Choosing moments to bound the energy of an eight-site piece of the square lattice in the Hubbard model

The sites, with one orbital each, lie on a square grid:

 1   2
 3   4   5   6
         7   8

The nine nearest-neighbour bonds are 1–2, 3–4–5–6, 7–8, 1–3, 2–4, 5–7 and 6–8. The Hamiltonian is H = −Σ tᵢⱼhᵢⱼ + U Σ nᵢ↑nᵢ↓, where hᵢⱼ = Σσ (c†ᵢσ cⱼσ + h.c.) hops along a bond. The hopping tᵢⱼ is −0.3 on the diagonals 1–4, 2–3, 2–5, 4–7, 5–8 and 6–7, and 1 on the other bonds, with U = 3.

E₀ is the lowest energy of this finite lattice model with four electrons. Which of 10 families of constraints raise a lower bound on it most?

Bounds are rounded outwards (lower ones down, upper ones up), and in the table of candidates, shares between 1.5% and 2% are rounded down. Unless stated otherwise, gaps and percentages come from the printed numbers.

The one-electron levels are −1.905, −1.647, −0.827, −0.341, −0.258, 0.180, 1.990 and 2.807, so four free electrons close a shell below a gap of 0.820, at a total of −7.10. With the interaction, the best determinant found, which breaks spin symmetry with |n↑ − n↓| up to 0.30, gives E₀ ≤ −5.60199, and a Lanczos vector of spin 0 over 784 determinants gives E₀ ≤ −6.18154. Their difference, 0.57955, serves as the correlation energy.

A ground state makes the matrix ⟨A†B⟩ positive semidefinite for A, B in any list of operators, and has ⟨A†(Σnᵢ − 4)⟩ = 0, so the least ⟨H⟩ under these conditions is a lower bound. The first list has 1, cᵢσ, nᵢ, nᵢ↑nᵢ↓, cᵢ↑cᵢ↓, the spins Sᵢ and their adjoints. Averaging over spin rotations and the symmetry (1↔8, 2↔7, 3↔6, 4↔5) leaves 116 unknown moments, and the bound is −7.10407, which up to rounding is no better than dropping the interaction. No state has the optimal moments found. They make site 4 empty, single and double with probabilities p₀ = 0.337, p₁ = 0.663 and p₂ = 0.000, for which Cauchy–Schwarz limits √(⟨h₂₄⟩² + ⟨h₃₄⟩² + ⟨h₄₅⟩²) to √(8p₁)(√p₀ + √p₂) = 1.34, yet they have √(0.955² + 1.077² + 0.716²) = 1.61.

At site 1 the equations of motion are
  [c₁↑, H] = −c₂↑ − c₃↑ + 0.3c₄↑ + 3n₁↓c₁↑,
  [n₁↓c₁↑, H] = 3n₁↓c₁↑ − (n₁↓c₂↑ − S⁻₁c₂↓ + c†₂↓c₁↑c₁↓) − (n₁↓c₃↑ − S⁻₁c₃↓ + c†₃↓c₁↑c₁↓) + 0.3(n₁↓c₄↑ − S⁻₁c₄↓ + c†₄↓c₁↑c₁↓).
They suggest some of these 10 candidates, each taken together with adjoints, spin-rotated images and i ↔ j:
- Hubbard operators: nᵢ↓cᵢ↑ on the 8 sites
- bond hops: c†ᵢσ cⱼσ′ on the 9 nearest-neighbour bonds
- spin-dressed electrons: Sᶻᵢcⱼ↑ + S⁻ᵢcⱼ↓ on the 9 nearest-neighbour bonds
- pair-dressed holes: c†ⱼ↓cᵢ↑cᵢ↓ on the 9 nearest-neighbour bonds
- electron triples: cᵢ↑cᵢ↓cⱼ↑ on the 9 nearest-neighbour bonds
- exchange operators: Sᵢ·Sⱼ on the 9 nearest-neighbour bonds
- distant spin dressings: Sᶻᵢcₖ↑ + S⁻ᵢcₖ↓ on the 8 pairs i, k two bonds apart
- distant charge dressings: nᵢcₖ↑ on the 8 pairs i, k two bonds apart
- two-site density matrices: ρ ⪰ 0 on the 9 nearest-neighbour bonds
- three-site density matrices: ρ ⪰ 0 on the 12 connected triples

Each round tries every candidate left. The table gives the share of the remaining gap that it closes, and the best is kept. A row ends when its family is kept. We stop after six rounds. Figures for sets whose bounds aren't printed use unrounded values.

candidate | round 1 | round 2 | round 3 | round 4 | round 5 | round 6
Hubbard operators | 72% | 37% | 22%
bond hops | 62% | 60%
spin-dressed electrons | 0% | 27% | 21% | 42%
pair-dressed holes | 56% | 35% | 21% | 19% | 33% | 38%
electron triples | 0% | <0.1% | 1% | 0.1% | 0.1% | 0.3%
exchange operators | 0% | 1% | 9% | 8% | 4% | 1.6%
distant spin dressings | 0% | 13% | 13% | 20% | 48%
distant charge dressings | 0% | 6% | 8% | 10% | 22% | 26%
two-site density matrices | 3% | 0% | 0% | 0% | 0% | 0%
three-site density matrices | 77%

round | added | moments | largest block | seconds for the kept set | E₀ ≥ | gap/correlation energy
1 | three-site density matrices | 550 | 8 | 0.4 | −6.39539 | 37%
2 | bond hops | 649 | 17 | 0.5 | −6.26793 | 15%
3 | Hubbard operators | 667 | 17 | 0.5 | −6.24878 | 12%
4 | spin-dressed electrons | 779 | 17 | 0.6 | −6.22029 | 6.7%
5 | distant spin dressings | 982 | 25 | 1.0 | −6.20188 | 3.5%
6 | pair-dressed holes | 1257 | 34 | 1.8 | −6.19420 | 2.2%

The spin-dressed electrons work together with the three-site density matrices: they raise the bound by under 0.001 in round 1, but by 0.057 in round 2. Once the three-site density matrices are in, the gain from Hubbard operators falls from 0.668 to 0.078. Leaving one family out of the final set multiplies its gap by 2.2 (three-site density matrices), 1.06 (bond hops), 1.51 (Hubbard operators), 3.5 (spin-dressed electrons), 2.1 (distant spin dressings) and 1.61 (pair-dressed holes).

Here are some uncertified moments of the optima found, beside the symmetry-averaged trial state's.

moment | round 1 | round 2 | round 6 | trial state
⟨n₁⟩ | 0.478 | 0.471 | 0.480 | 0.479
⟨n₂⟩ | 0.453 | 0.466 | 0.469 | 0.470
⟨n₃⟩ | 0.477 | 0.475 | 0.478 | 0.480
⟨n₄⟩ | 0.592 | 0.588 | 0.573 | 0.570
⟨n₁↑n₁↓⟩ | 0.011 | 0.013 | 0.016 | 0.017
⟨n₂↑n₂↓⟩ | 0.010 | 0.013 | 0.016 | 0.017
⟨n₃↑n₃↓⟩ | 0.015 | 0.018 | 0.018 | 0.019
⟨n₄↑n₄↓⟩ | 0.028 | 0.033 | 0.031 | 0.032
⟨h₁₂⟩ | 0.861 | 0.876 | 0.887 | 0.888
⟨h₁₃⟩ | 0.851 | 0.836 | 0.873 | 0.881
⟨h₂₄⟩ | 0.850 | 0.856 | 0.860 | 0.871
⟨h₃₄⟩ | 0.956 | 0.954 | 0.944 | 0.945
⟨h₄₅⟩ | 0.796 | 0.675 | 0.564 | 0.548
⟨S₁·S₂⟩ | −0.065 | −0.068 | −0.081 | −0.084
⟨S₁·S₃⟩ | −0.076 | −0.081 | −0.081 | −0.083
⟨S₂·S₄⟩ | −0.071 | −0.085 | −0.088 | −0.089
⟨S₃·S₄⟩ | −0.100 | −0.117 | −0.110 | −0.111

The mean occupations per one-electron orbital, each rounded on its own, are:

level | round 1 | round 2 | round 6 | trial state
−1.905 | 1.998 | 1.948 | 1.859 | 1.862
−1.647 | 1.783 | 1.790 | 1.847 | 1.861
−0.827 | 0.007 | 0.063 | 0.126 | 0.107
−0.341 | 0.099 | 0.090 | 0.062 | 0.057
−0.258 | 0.066 | 0.059 | 0.052 | 0.055
0.180 | 0.042 | 0.042 | 0.039 | 0.043
1.990 | 0.002 | 0.003 | 0.007 | 0.008
2.807 | 0.004 | 0.005 | 0.007 | 0.008

With the multipliers checked in interval arithmetic, the families kept give −6.19420 ≤ E₀ ≤ −6.18154. For other values of U, here is the bracket with the first list and Hubbard operators, and the share of it that one more family closes.

U | −8 | −2 | 1 | 2 | 4 | 8 | 16
E₀ ≤ | −17.866 | −8.616 | −6.674 | −6.383 | −6.036 | −5.731 | −5.524
E₀ ≥ | −18.363 | −8.875 | −6.734 | −6.543 | −6.374 | −6.267 | −6.200
bond hops | 0% | 0.1% | 11% | 14% | 16% | 18% | 17%
spin-dressed electrons | 32% | 50% | 74% | 73% | 72% | 70% | 66%
pair-dressed holes | 17% | 14% | 25% | 19% | 13% | 8% | 4%
electron triples | 0% | 0% | 0% | 0% | 0% | 0% | 0%
exchange operators | 0% | 0% | 0% | 0% | 0% | 0% | 0%
distant spin dressings | 6% | 11% | 32% | 29% | 26% | 22% | 19%
distant charge dressings | 11% | 21% | 28% | 22% | 18% | 16% | 14%
two-site density matrices | 10% | 26% | 26% | 19% | 13% | 8% | 4%
three-site density matrices | 52% | 44% | 44% | 44% | 50% | 54% | 55%